Closed-form bounds for a benzenoid C₃₃H₁₉ radical of eight rings in the Hubbard model

The molecule is C₃₃H₁₉, with the SMILES [CH]1C=C2C=CC3=C4C(=CC=C5C6=CC=CC7=C6C(=CC=C7)C=C54)C=CC3=C2C2=CC=CC=C12. Its 33 carbons, numbered in that order, have one π orbital each, and the 40 bonds are 1–2–…–21, 22–23, 24–25–…–33, 1–33, 3–27, 6–26, 7–23, 8–24, 11–23, 12–17, 16–21, 18–22 and 28–33. The Hamiltonian is H = −t Σ hᵢⱼ + U Σ nᵢ↑nᵢ↓, where hᵢⱼ = Σσ (c†ᵢσ cⱼσ + h.c.) hops along a bond. Here t = 1 and U = 6, so energies are in units of t.

We bracket E₀, the lowest energy of this finite lattice model with 33 π electrons, from the bond graph and its spectrum. Working figures are rounded, while bounds come from interval arithmetic.

Bounds are rounded outwards (lower ones down, upper ones up), and working figures to the nearest. Gaps and percentages come from the printed bounds.

The graph is bipartite, with the 17 atoms 1, 3, 5, 7, 9, 11, 13, 15, 17, 19, 21, 22, 24, 26, 28, 30 and 32 on one sublattice and 16 on the other, so by Lieb's theorem the ground state has spin 1/2. Its adjacency matrix A has one zero eigenvalue, and the others are ±x, where y = x² solves y¹⁶ − 40y¹⁵ + 719y¹⁴ − … + 7214 = 0. So x = 2.60250, 2.47550, 2.25753, 1.96678, 1.77058, 1.73338, 1.53976, 1.44044, 1.30510, 1.19187, 1.11355, 1, 0.93968, 0.78808, 0.59871 and 0.56799. Dropping the repulsion gives E₀ ≥ −2Σx ≥ −46.583.

At half filling the repulsion equals 3Σ(nᵢ − 1)². Give each atom all of its repulsion and half of each hop. Its d neighbours act as one orbital with hopping √d/2, so that star's lowest energy is 1.5 − √(2.25 + d). With 19 of degree 2 and 14 of degree 3, E₀ ≥ −19×0.5616 − 14×0.7913 = −21.7486.

Langer and Mattis's bound splits H − 49.5 by spin, into two copies of Tσ + 1.5Σsᵢ(nᵢσ − ½), where Tσ is one spin's hopping and sᵢ = 2nᵢ,−σ − 1 = ±1 is conserved. With s the diagonal matrix of those signs, each is at least −½tr√(A² + 2.25 − 1.5(As + sA)). Changing sign on one sublattice reverses only the last term, so by concavity it can be dropped:
E₀ ≥ 49.5 − tr√(A² + 2.25) ≈ 49.5 − 2(3.0038 + 2.8945 + 2.7104 + 2.4735 + 2.3206 + 2.2923 + 2.1496 + 2.0796 + 1.9883 + 1.9159 + 1.8682 + 1.8028 + 1.7700 + 1.6944 + 1.6151 + 1.6039) − 1.5 = −20.3658, and the certified bound is E₀ ≥ −20.366.

Counting closed walks avoids the eigenvalues. From tr A² = 80, Jensen's inequality gives E₀ ≥ 49.5 − 33√(80/33 + 2.25) ≥ −21.846. The graph has 40 bonds, 61 two-bond paths, 95 three-bond paths, 14 three-armed stars and eight 6-cycles, so tr A⁴ = 2×40 + 4×61 = 324 and tr A⁶ = 2×40 + 12×61 + 6×95 + 12×14 + 12×8 = 1646. The Gauss rule with these moments of y = x² has nodes at the roots of 2146y² − 14199y + 13352, 1.1351 and 5.4814, with weights 23.2119 and 9.7881. It can only overestimate √(y + 2.25), whose fourth derivative is negative, so E₀ ≥ −20.423, which recovers 96% of the 1.480 that Jensen lost.

For upper bounds, let the two spins fill the negative levels of −A with opposite staggered potentials ±Δ. At Δ = 2.6, with ω = √(x² + Δ²), each eigenvalue ±x contributes −x²/ω to the hopping energy and Δ/ω to the total staggered moment.

x | eigenvalues | ω | x²/ω | Δ/ω
2.60250 | 2 | 3.6787 | 1.8411 | 0.7068
2.47550 | 2 | 3.5900 | 1.7070 | 0.7242
2.25753 | 2 | 3.4433 | 1.4801 | 0.7551
1.96678 | 2 | 3.2601 | 1.1865 | 0.7975
1.77058 | 2 | 3.1456 | 0.9966 | 0.8266
1.73338 | 2 | 3.1248 | 0.9615 | 0.8321
1.53976 | 2 | 3.0217 | 0.7846 | 0.8604
1.44044 | 2 | 2.9724 | 0.6980 | 0.8747
1.30510 | 2 | 2.9092 | 0.5855 | 0.8937
1.19187 | 2 | 2.8602 | 0.4967 | 0.9090
1.11355 | 2 | 2.8284 | 0.4384 | 0.9192
1.00000 | 2 | 2.7857 | 0.3590 | 0.9333
0.93968 | 2 | 2.7646 | 0.3194 | 0.9405
0.78808 | 2 | 2.7168 | 0.2286 | 0.9570
0.59871 | 2 | 2.6680 | 0.1344 | 0.9745
0.56799 | 2 | 2.6613 | 0.1212 | 0.9770
0.00000 | 1 | 2.6000 | 0.0000 | 1.0000

The hopping energy is −24.6772, and the moment per atom is m = 0.87161. Each atom's double occupancy is (1 − mᵢ²)/4, and uneven moments only lower the total, so this spin-density wave's repulsion is at most 49.5(1 − m²) ≈ 11.8947, and E₀ ≤ −12.782. A self-consistent unrestricted determinant reaches −12.807, with |n↑ − n↓| = 0.89 (1, 2, 4, 5, 9, 10, 13, 14, 15, 19, 20, 21, 22, 24, 25, 29, 30, 31, 32), 0.85 (7, 17, 27) and 0.84 (3, 6, 8, 11, 12, 16, 18, 23, 26, 28, 33) on the atoms in brackets.

A product of singlets puts the six-electron ground state on the hexagons {3, 4, 5, 6, 26, 27}, {7, 8, 9, 10, 11, 23}, {12, 13, 14, 15, 16, 17} and {28, 29, 30, 31, 32, 33} (at most −2.6485 each) and the two-electron one on 1–2, 18–22, 20–21 and 24–25 (3 − √13 = −0.6056 each), and leaves one electron on atom 19. The other 12 bonds average to zero, so E₀ ≤ −13.016.

With the product of singlets, −20.366 ≤ E₀ ≤ −13.016, a gap of 56% of that state's binding energy from separate atoms. Redoing the closed-form constructions at other U gives:

U | E₀ ≥ | ≤ spin-density wave | ≤ product of singlets | gap to the best of these
0.5 | −42.793 | −42.461 | −36.163 | 0.78%
1 | −39.411 | −38.340 | −32.650 | 2.8%
2 | −33.736 | −30.157 | −26.581 | 12%
4 | −25.659 | −18.308 | −17.988 | 40%
8 | −16.721 | −9.759 | −10.080 | 66%
16 | −9.450 | −4.968 | −5.226 | 81%